A Landau-level droplet of seven spin-polarized fermions at L = 46 with V₁ and V₃ repulsion: bounds from smaller clusters

Seven spin-polarized fermions in the plane are restricted to one Landau level, with orbitals of angular momentum 0, 1, 2, … and total angular momentum L = 46, which leaves 860 states. A pair of relative angular momentum m (odd) has the energy V_m = 1 at m = 1, 0.5 at m = 3 and 0 beyond. Bound the least interaction energy E.

Bounds are rounded outwards (lower ones down, upper ones up), the certificate's constant down, and the first term of each S(x) up. Gaps come from the printed numbers.

The energy is Σ V_m n_m, where n_m ≥ 0 is the mean number of pairs with that m, so conditions on the n_m bound it from below. The m of the 21 pairs sum to 7/2 times the part of L that isn't in the centre of mass, so Σ m n_m ≤ 7·46/2 = 161, a mean m ≤ 23/3. That allows n₅ = 21, so it gives only E ≥ 0.

The guiding-centre structure factor at wave number √x is a mean square. Averaged over directions, that says S(x) = 3.5 exp(x/2) + Σ n_m L_m(x) ≥ 0, with Laguerre's L_m. With the first term rounded up, that optimum has S(0.7) ≈ 4.97 + 21·(−0.573) ≈ −7.1. Imposing it at 19 points up to x = 5 gives 2.00, at n₁ ≈ 2.00, n₅ ≈ 13.11, n₉ ≈ 0.830 and n₁₇ ≈ 5.06 (rounded afterwards). The rounded certificate is V_m ≥ 0.8129 − 0.0652 m + 0.807 L_m(0.6) + 0.0179 L_m(5) for m = 1, 3, …, 45, so E ≥ 21·0.8129 − 0.0652·161 − 0.807·4.73 − 0.0179·42.64 ≥ 1.99. The unrounded certificate, which isn't printed, proves the stronger 2.00.

Clusters give another bound. Let e_k(M) be the least energy of k particles with angular momentum M. Any k of the seven have the same energy per pair as the whole, and a mean internal M ≤ 46(k − 1)/6, so the lower convex hull of e_k over all M ≤ 46 bounds that energy. Only M near the mean are listed, but the hull also takes in the others, bounded by diagonalization or by the hull for k − 1.
k = 3, mean M ≤ 46/3: the bound on e₃(15) is already 0, so there is no gain.
k = 4, mean M ≤ 23: for M = 18 to 28, e₄ ≥ 0.9021, 0.9021, 0.8592, 0.8592, 0.3893, 0.3893, 0.3893, 0.3893, 0.1125, 0.1125, 0.1092. The hull rests on M = 22 and 26, so E ≥ (21/6)·[(3/4)·0.3893 + (1/4)·0.1125] ≥ 1.12.
k = 5, mean M ≤ 92/3: for M = 26 to 35, e₅ ≥ 1.9569, 1.8348, 1.5963, 1.5963, 1.3372, 1.3372, 1.1421, 1.1247, 0.9767, 0.7646. The hull rests on M = 30 and 35, so E ≥ (21/10)·[(13/15)·1.3372 + (2/15)·0.7646] ≥ 2.64.
k = 6, mean M ≤ 115/3: for M = 34 to 43, e₆ ≥ 3.404, 2.9111, 2.9111, 2.6914, 2.6914, 2.531, 2.136, 2.136, 2.0178, 1.9989. The hull rests on M = 35 and 40, so E ≥ (21/15)·[(1/3)·2.9111 + (2/3)·2.136] ≥ 3.35.

From above, the best single configuration, in the orbitals 0, 1, 7, 8, 9, 10, 11, has n₁, n₃, …, n₁₅ ≈ 2.78, 4.27, 3.57, 3.08, 1.62, 0.89, 0.93, 1.28 and, from all its unrounded n_m, E ≤ 4.92. Diagonalization gives 2.33, 3.47, 4.75, 3.27, 1.69, 1.02, 0.97, 1.03 and E ≤ 4.07.
bound | largest matrix | E ≥ | gap/4.07 | time
pairs | 1 | 0.00 | 100% | –
pairs and S(x) | 1 | 2.00 | 51% | 40 ms
k = 3 | 33 | 0.00 | 100% | 10 ms
k = 4 | 150 | 1.12 | 72% | 40 ms
k = 5 | 918 | 2.64 | 35% | 0.8 s
k = 6 | 1360 | 3.35 | 18% | 2 s

For L = 43 to 48, the best of these methods, rerun at each L (reaching k = 6, 6, 6, 6, 6 and 5, with clusters capped at 1,600 states), put E in [3.89, 4.59], [3.71, 4.53], [3.53, 4.20], [3.35, 4.07], [3.17, 3.95], [2.32, 3.76].